Bottom of the lowest band, from local energies, in a body-centred tetragonal lattice with space group I4₁/amd

A particle in the infinite continuum has H = −∇² + V, where

V = 0.5 C₁
C₁ = cos x cos z − sin y sin z

The coordinates are the phases bᵢ·r of the conventional cell's reciprocal basis, so ∇² = ∂x² + ∂y² + 0.75∂z², with energies in units of ħ²b₁²/2m. Reciprocal vectors G = (h, j, l) have integer entries with h + j + l even, and |G|² = h² + j² + 0.75l². Bound the least energy E₀, which is measured from V's mean.

Bounds are rounded outwards (lower ones down, upper ones up). Percentages come from the printed numbers.

Term by term V ≥ −(0.5×2) = −1, and subdividing the cell proves V ≥ v = −0.708. To improve on E₀ ≥ −0.708, write H = (∇ + ∇S)†·(∇ + ∇S) + ε, with S real and periodic. Here ε = V + ∇²S − |∇S|² is the local energy of exp(−S). The first term is nonnegative and annihilates exp(−S), so min ε ≤ E₀ ≤ max ε (Barta).

Build S from C₁. Each symmetrized wave C below has −∇²C = tC, so its coefficient in ∇Cᵢ·∇Cⱼ is that in CᵢCⱼ times (tᵢ + tⱼ − t)/2.

wave | t | size at most
C₁ | 1.75 | 2
C₂ = cos 2x − cos 2y | 4 | 2
C₃ = cos x sin y sin 2z | 5 | 1
C₄ = cos 2x cos 2z + cos 2y cos 2z | 7 | 2

C₁² = 1/2 + (1/4) C₂ − C₃ + (1/4) C₄, so |∇C₁|² = 7/8 − (1/16) C₂ + (3/4) C₃ − (7/16) C₄

For S = s₁C₁, ε has mean −0.875 s₁², and its terms include C₁ times 0.5 − 1.75 s₁.

The coefficient 2/7 would make ∇²S cancel V. Tuned for a term-by-term estimate, S = 0.28 C₁ gives
ε = −0.0686 + 0.01 C₁ + 0.0049 C₂ − 0.0588 C₃ + 0.0343 C₄.
The waves add up to at most 0.15720 in size, so E₀ ≥ −0.2258.

Tuned for the true minimum, S = 0.25 C₁ gives
ε = −0.0546875 + 0.0625 C₁ + 0.00390625 C₂ − 0.046875 C₃ + 0.02734375 C₄.
Subdivision proves −0.1260 ≤ ε ≤ 0.089 everywhere.

Since min ε is concave in S, it can be maximized numerically, and then proved by subdivision. The listed waves join S in order of their terms' sizes in the last ε above. The shortfall is measured from the upper end of −0.06955068 ≤ E₀ ≤ −0.06955067, which Ritz's method and a Schur complement give in 789 fully symmetric functions (the ground state is positive, so it has that symmetry).

waves in S | rounded coefficient of C₁ | E₀ ≥ | relative shortfall | time
C₁ | 0.25 | −0.1256 | 81% | 33 ms
+ C₃, C₄ | 0.28 | −0.0785 | 13% | 0.5 s
+ C₂ | 0.28 | −0.0757 | 8.8% | 0.8 s
+ 4 more from the previous row's ε | 0.28 | −0.0709 | 1.9% | 2.9 s
+ 8 more from the previous row's ε | 0.28 | −0.06966 | 0.16% | 0.96 s
+ 16 more from the previous row's ε | 0.28 | −0.0695570 | 0.0091% | 1.4 s

Second-order perturbation theory gives −0.5²×(1/2)/1.75 ≈ −0.07143, which is provably too low, by about 2.7% of |E₀|.

Scale V by λ, and compare the first row's bound and relative shortfall with those of the Schur complement on the 2 functions of least t, which lowers λV among the rest to a floor proved afresh for each λ. Barta's bounds use the unrounded coefficients.

λ | E₀ at most | floor of λV | rounded coefficient in S | Barta | Schur
0.25 | −0.00445652 | −0.177 | 0.071 | −0.00884 (98%) | −0.00445667 (0.0034%)
1 | −0.06955067 | −0.708 | 0.25 | −0.1256 (81%) | −0.06970 (0.21%)
4 | −0.869 | −2.83 | 0.70 | −1.187 (37%) | −0.954 (9.8%)
16 | −6.46 | −11.4 | 1.6 | −7.37 (14%) | −9.93 (54%)

Barta's bound is the higher only at λ = 16.